A sum of squares for three coupled anharmonic coordinates

(a) A particle in three dimensions has H = −∇² + V with V = 2x⁴ + x²y²/2 + 4y⁴ + 2x² − xz/4 + z²/2 (ħ²/2m = 1). E₀ is its lowest energy. Enclose E₀ between a sum of squares and a Gaussian.
(b) As in (a), with V = 2x⁴ + 4x²y² + 4y⁴ + 2x² − xz/4 + z²/2.
(c) As in (a), with V = 2x⁴ + 9x²y² + 4y⁴ + 2x² − xz/4 + z²/2.

Bounds are rounded outwards (lower ones down, upper ones up). Gaps and percentages come from the rounded numbers as printed.

(a) For any real vector field W, H = ΣAᵢ†Aᵢ + U with Aᵢ = ∂ᵢ + Wᵢ and U = V + div W − |W|². So E₀ ≥ min U.

W = (2x/3, 2y/3, 2z/3) has div W = 2 and |W|² = 4x²/9 + 4y²/9 + 4z²/9, so
  U = 2x⁴ + x²y²/2 + 4y⁴ + 14x²/9 − xz/4 − 4y²/9 + z²/18 + 2
    = 2(x² − 3y²/8 + 5/36)² + (119/32)(y² − 2/63)² + 2x²y² + (x − z/8)² + 23z²/576 + 370/189
and E₀ ≥ 370/189 > 1.95.

W = (5x/3, 4y/3, 2z/3) has div W = 11/3 and |W|² = 25x²/9 + 16y²/9 + 4z²/9, so
  U = 2x⁴ + x²y²/2 + 4y⁴ − 7x²/9 − xz/4 − 16y²/9 + z²/18 + 11/3
    = 2(x² + y²/12 − 5/18)² + (287/72)(y² − 26/123)² + x²y²/6 + (1/3)(x − 3z/8)² + 5z²/576 + 3691/1107
and E₀ ≥ 3691/1107 > 3.33.

Upper bound. Let ψ² be Gaussian with covariance C = [[α, 0, κ], [0, β, 0], [κ, 0, δ]] and mean 0, so that its kinetic energy is tr C⁻¹/4. Here ⟨V⟩ = 6α² + αβ/2 + 12β² + 2α − κ/4 + δ/2. With α = 1/5, β = 1/5, δ = 4/5 and κ = 0, E₀ ≤ (5/4 + 5/4 + 5/16) + (6/25 + 1/50 + 12/25 + 2/5 + 2/5) = 1741/400 < 4.36.

So 3.33 ≤ E₀ ≤ 4.36, a gap of 24% of the zero-point energy. Numerically (uncertified) E₀ ≈ 4.267. On the same scale the lower bounds 1.95 and 3.33 miss it by 54% and 22%, and the upper by 2.2%.

(b) W = (2x/3, 2y/3, 2z/3) has div W = 2 and |W|² = 4x²/9 + 4y²/9 + 4z²/9, so
  U = 2x⁴ + 4x²y² + 4y⁴ + 14x²/9 − xz/4 − 4y²/9 + z²/18 + 2
    = 2(x² + y² − 1/9)² + 2y⁴ + 2(x − z/16)² + 55z²/1152 + 160/81
and E₀ ≥ 160/81 > 1.975.

W = (2x, 2y, 2z/3) has div W = 14/3 and |W|² = 4x² + 4y² + 4z²/9, so
  U = 2x⁴ + 4x²y² + 4y⁴ − 2x² − xz/4 − 4y² + z²/18 + 14/3
    = 2(x² + y² − 5/8)² + 2(y² − 3/8)² + (1/2)(x − z/4)² + 7z²/288 + 173/48
and E₀ ≥ 173/48 > 3.604.

W = (2x − z/20, 17y/10, 7z/10 − x/20) has div W = 22/5 and |W|² = 1601x²/400 − 27xz/100 + 289y²/100 + 197z²/400, so
  U = 2x⁴ + 4x²y² + 4y⁴ − 801x²/400 + xz/50 − 289y²/100 + 3z²/400 + 22/5
    = 2(x² + y² − 807/1600)² + 2(y² − 349/1600)² + (3/200)(x + 2z/3)² + z²/1200 + 97179/25600
and E₀ ≥ 97179/25600 > 3.796.

Upper bound. Here ⟨V⟩ = 6α² + 4αβ + 12β² + 2α − κ/4 + δ/2. With α = 1/5, β = 1/5, δ = 4/5 and κ = 0, E₀ ≤ (5/4 + 5/4 + 5/16) + (6/25 + 4/25 + 12/25 + 2/5 + 2/5) = 1797/400 < 4.493.

So 3.796 ≤ E₀ ≤ 4.493, a gap of 16% of the zero-point energy. Numerically (uncertified) E₀ ≈ 4.4352. On the same scale the lower bounds 1.975, 3.604 and 3.796 miss it by 55%, 19% and 14%, and the upper by 1.3%.

(c) W = (2x/3, 2y/3, 2z/3) has div W = 2 and |W|² = 4x²/9 + 4y²/9 + 4z²/9, so
  U = 2x⁴ + 9x²y² + 4y⁴ + 14x²/9 − xz/4 − 4y²/9 + z²/18 + 2
    = 2(x² + y² − 1/9)² + 2y⁴ + 5x²y² + 2(x − z/16)² + 55z²/1152 + 160/81
and E₀ ≥ 160/81 > 1.975.

W = (2x, 11y/6, 2z/3) has div W = 9/2 and |W|² = 4x² + 121y²/36 + 4z²/9, so
  U = 2x⁴ + 9x²y² + 4y⁴ − 2x² − xz/4 − 121y²/36 + z²/18 + 9/2
    = 2(x² + 4y²/3 − 7/12)² + (4/9)(y² − 9/32)² + 11x²y²/3 + (1/3)(x − 3z/8)² + 5z²/576 + 8719/2304
and E₀ ≥ 8719/2304 > 3.784.

W = (21x/10 − z/20, 19y/10, 7z/10 − x/20) has div W = 47/10 and |W|² = 353x²/80 − 7xz/25 + 361y²/100 + 197z²/400, so
  U = 2x⁴ + 9x²y² + 4y⁴ − 193x²/80 + 3xz/100 − 361y²/100 + 3z²/400 + 47/10
    = 2(x² + 27y²/20 − 209/320)² + (71/200)(y² − 133/1136)² + 18x²y²/5 + (1/5)(x + 3z/40)² + 51z²/8000 + 8729/2272
and E₀ ≥ 8729/2272 > 3.841.

Upper bound. Here ⟨V⟩ = 6α² + 9αβ + 12β² + 2α − κ/4 + δ/2. With α = 1/5, β = 1/5, δ = 4/5 and κ = 0, E₀ ≤ (5/4 + 5/4 + 5/16) + (6/25 + 9/25 + 12/25 + 2/5 + 2/5) = 1877/400 < 4.693.

So 3.841 ≤ E₀ ≤ 4.693, a gap of 18% of the zero-point energy. Numerically (uncertified) E₀ ≈ 4.6398. On the same scale the lower bounds 1.975, 3.784 and 3.841 miss it by 57%, 18% and 17%, and the upper by 1.1%.